Testing nine moments of four fermion modes

The c are fermion operators, and n = c†c. Does any state have these means?
  (a) ⟨n₁⟩ = 0.68, ⟨n₃⟩ = 0.8, ⟨n₄⟩ = 0.16, ⟨n₁n₄⟩ = 0, ⟨n₂n₃⟩ = 0.16, ⟨c†₁c₄⟩ = 0.02, ⟨n₁c†₂c₃⟩ = −0.26, ⟨c†₁c†₂c₄c₃⟩ = 0, ⟨c†₁c†₃c₄c₂⟩ = −0.32
  (b) ⟨n₁⟩ = 0.24, ⟨n₃⟩ = 0.88, ⟨n₄⟩ = 0.24, ⟨n₁n₄⟩ = 0.04, ⟨n₂n₃⟩ = 0.36, ⟨c†₁c₄⟩ = 0, ⟨n₁c†₂c₃⟩ = 0.02, ⟨c†₁c†₂c₄c₃⟩ = 0.12, ⟨c†₁c†₃c₄c₂⟩ = 0.32
  (c) ⟨n₁⟩ = 0.8, ⟨n₃⟩ = 0.65, ⟨n₄⟩ = 0.5, ⟨n₁n₄⟩ = 0.05, ⟨n₂n₃⟩ = 0.15, ⟨c†₁c₄⟩ = 0.45, ⟨n₁c†₂c₃⟩ = 0, ⟨c†₁c†₂c₄c₃⟩ = 0.3, ⟨c†₁c†₃c₄c₂⟩ = 0.3
  (d) ⟨n₁⟩ = 0.4, ⟨n₃⟩ = 0.7, ⟨n₄⟩ = 1, ⟨n₁n₄⟩ = 0.15, ⟨n₂n₃⟩ = 0.45, ⟨c†₁c₄⟩ = −0.3, ⟨n₁c†₂c₃⟩ = −0.3, ⟨c†₁c†₂c₄c₃⟩ = 0.2, ⟨c†₁c†₃c₄c₂⟩ = −0.05

(a) For A = x₁·n₁ + x₂·c†₁c₄ + x₃·c†₂c₃ + x₄·c†₄c₁ with real x, every state has ⟨A†A⟩ = xᵀMx ≥ 0 (the G condition). Here Mᵢⱼ is the real part of ⟨Oᵢ†Oⱼ⟩, for the operators O in A. The given means are real, so the adjoint of each operator has the same mean:
  M₁₁ = ⟨n₁⟩; M₁₂ = ⟨c†₁c₄⟩; M₁₃ = ⟨n₁c†₂c₃⟩; M₁₄ = 0
  M₂₂ = ⟨n₄⟩ − ⟨n₁n₄⟩; M₂₃ = −⟨c†₁c†₃c₄c₂⟩; M₂₄ = 0
  M₃₃ = ⟨n₃⟩ − ⟨n₂n₃⟩; M₃₄ = −⟨c†₁c†₂c₄c₃⟩
  M₄₄ = ⟨n₁⟩ − ⟨n₁n₄⟩
With the given numbers, M = [[0.68, 0.02, −0.26, 0], [0.02, 0.16, 0.32, 0], [−0.26, 0.32, 0.64, 0], [0, 0, 0, 0.68]]. No principal 2 × 2 minor is negative. Completing squares,
  50xᵀMx = 34x₄² + (1/8)(x₁ + 8x₂ + 16x₃)² + (1/2168)(271x₁ − 120x₃)² − (1800/271)x₃².

The squared forms are independent, so a negative coefficient makes xᵀMx negative for some x, and no state has these means. For example, A = n₁ − 3c†₁c₄ + 2c†₂c₃ demands ⟨n₁⟩ + 4⟨n₃⟩ + 9⟨n₄⟩ − 6⟨c†₁c₄⟩ − 9⟨n₁n₄⟩ − 4⟨n₂n₃⟩ + 4⟨n₁c†₂c₃⟩ + 12⟨c†₁c†₃c₄c₂⟩ ≥ 0, but 0.68 + 4·0.8 + 9·0.16 − 6·0.02 − 4·0.16 + 4·(−0.26) + 12·(−0.32) = −0.32.

(b) With the given numbers, M = [[0.24, 0, 0.02, 0], [0, 0.2, −0.32, 0], [0.02, −0.32, 0.52, −0.12], [0, 0, −0.12, 0.2]]. Completing squares,
  50xᵀMx = (2/5)(5x₂ − 8x₃)² + (2/5)(−3x₃ + 5x₄)² + (1/12)(12x₁ + x₃)² − (197/60)x₃².

No state has these means: A = 3c†₁c₄ + 2c†₂c₃ + c†₄c₁ demands ⟨n₁⟩ + 4⟨n₃⟩ + 9⟨n₄⟩ − 10⟨n₁n₄⟩ − 4⟨n₂n₃⟩ − 4⟨c†₁c†₂c₄c₃⟩ − 12⟨c†₁c†₃c₄c₂⟩ ≥ 0, but 0.24 + 4·0.88 + 9·0.24 − 10·0.04 − 4·0.36 − 4·0.12 − 12·0.32 = −0.24.

(c) With the given numbers, M = [[0.8, 0.45, 0, 0], [0.45, 0.45, −0.3, 0], [0, −0.3, 0.5, −0.3], [0, 0, −0.3, 0.75]]. Completing squares,
  20xᵀMx = (3/5)(−2x₃ + 5x₄)² + (1/16)(16x₁ + 9x₂)² + (2/95)(−15x₂ + 19x₃)² − (243/304)x₂².

No state has these means: A = n₁ − 2c†₁c₄ − 2c†₂c₃ − c†₄c₁ demands 2⟨n₁⟩ + 4⟨n₃⟩ + 4⟨n₄⟩ − 4⟨c†₁c₄⟩ − 5⟨n₁n₄⟩ − 4⟨n₂n₃⟩ − 4⟨n₁c†₂c₃⟩ − 4⟨c†₁c†₂c₄c₃⟩ − 8⟨c†₁c†₃c₄c₂⟩ ≥ 0, but 2·0.8 + 4·0.65 + 4·0.5 − 4·0.45 − 5·0.05 − 4·0.15 − 4·0.3 − 8·0.3 = −0.05.

(d) With the given numbers, M = [[0.4, −0.3, −0.3, 0], [−0.3, 0.85, 0.05, 0], [−0.3, 0.05, 0.25, −0.2], [0, 0, −0.2, 0.25]]. Completing squares,
  20xᵀMx = (1/5)(−4x₃ + 5x₄)² + (1/2)(4x₁ − 3x₂ − 3x₃)² + (1/50)(25x₂ − 7x₃)² − (92/25)x₃².

No state has these means: A = n₁ + c†₂c₃ + c†₄c₁ demands 2⟨n₁⟩ + ⟨n₃⟩ − ⟨n₁n₄⟩ − ⟨n₂n₃⟩ + 2⟨n₁c†₂c₃⟩ − 2⟨c†₁c†₂c₄c₃⟩ ≥ 0, but 2·0.4 + 0.7 − 0.15 − 0.45 + 2·(−0.3) − 2·0.2 = −0.1.